A ±J spin glass on the honeycomb lattice, repeating every 24 sites

The infinite honeycomb lattice consists of the integer points (x, y) with x − y not divisible by 3, with metric R² = x² + xy + y². Spins σ = ±1 have H = −Σ J σσ′, with bonds on the pairs at R² = 1. The couplings have periods (4,4) and (−3,6). A cell's sites are a (1,0), b (0,1), c (2,1), d (0,2), e (1,2), f (3,2), g (−1,3), h (1,3), i (2,3), j (4,3), k (−1,4), l (0,4), m (2,4), n (3,4), o (−2,5), p (0,5), q (1,5), r (3,5), s (−1,6), t (1,6), u (2,6), v (0,7), w (2,7), x (1,8). Two letters name a bond, which may cross into the next cell. Unless listed, J = 1.

Sample 1: J = −1 on ao, as, br, cv, de, eh, fv, jx, kl, ko, lp, mn, mq, nr, pq, ps, qt, ru, tu.
Sample 2: J = −1 on ao, br, cs, cv, de, eh, fi, gk, im, jx, kl, mn, nr, ps, tv, wx.
Sample 3: J = −1 on cs, eh, gw, hl, jn, jx.
Sample 4: J = −1 on ab, ce, cs, de, fi, gw, hi, im, jo, jx, lp, mq, ps, uw.

Bound each sample's ground-state energy per cell, E₀, over all configurations of the infinite lattice.

Per cell, E = −S + 2W, where S is the sum of the strengths |J|, and W is that sum over the broken (positive) terms. A loop with a negative product of J is frustrated: it must break a bond. If such loops are weighted so that those through each term add to at most its strength, their total weight is at most W. Those tried here repeat no letter, and loops must close in the infinite lattice.

Sample 1 has S = 36. Its shortest candidates have 6 terms (abrnjo, cehifv, dehlkg, himqpl), and the best weights give W ≥ 5/2. Breaking ab in every cell and eh, hi, hl in 1/2 of the cells would pay for these, but gives aojnrbdecs no break. Allowing up to 10, 12 terms (22, 38 candidates) gives 27/10, 3.
The certificate puts weight 1 on abrnjo; 1/2 on cehifv, dehlkg, himqpl, cedgklpqmifv. So E₀ ≥ −36 + 2·3 = −30.
Setting σ = +1 only on c, e, f, i, k, m, p, r, t, v, and reversing all spins with each step of (−3,6), breaks gk, hi, jo, so W = 3 and E₀ = −30. The shortest loops proved 83% of W. A ground state can break terms with spare strength only at zero density, and here these are as, bd, cs, fx, gw, jx, ko, mn, ps, qt, ru, tu, tv, uw, wx.

Sample 2 has S = 36. Its shortest candidates have 6 terms (abrnjo, aoklps, bdgwur, cehifv, gkojxw, himqpl), and the best weights give W ≥ 3.
The certificate puts weight 1 on aoklps, bdgwur, cehifv. So E₀ ≥ −36 + 2·3 = −30.
Setting σ = +1 only on c, e, i, j, k, n, s, v, x, and reversing all spins with each step of (−3,6), breaks br, hi, ko, so W = 3 and E₀ = −30. Strength is spare on ab, cs, de, fx, gk, hl, im, jn, jo, jx, mn, mq, nr, pq, qt, tu, tv, wx.

Sample 3 has S = 36. Its shortest candidates have 6 terms (abdecs, abrnjo, bdgwur, cehifv, cspqtv, himqpl), and the best weights give W ≥ 3.
The certificate puts weight 1/2 on abdecs, abrnjo, bdgwur, cspqtv, cehifv, himqpl. So E₀ ≥ −36 + 2·3 = −30.
Setting σ = −1 only on a, b, d, e, g, j, k, l, o, p, s breaks br, ce, pq, so W = 3 and E₀ = −30.

Sample 4 has S = 36. Its shortest candidates have 6 terms (cehifv, dehlkg, fimnjx, fvtuwx, gkojxw, mnrutq), and the best weights give W ≥ 3.
The certificate puts weight 1 on cehifv, gkojxw, mnrutq. So E₀ ≥ −36 + 2·3 = −30.
Setting σ = +1 only on a, e, f, h, k, l, m, o, s, w, x breaks fv, gk, mn, so W = 3 and E₀ = −30. Strength is spare on ab, ao, as, bd, br, cs, de, dg, fx, hl, im, jn, kl, lp, pq, ps, tv, uw.

All this took 0.7 s.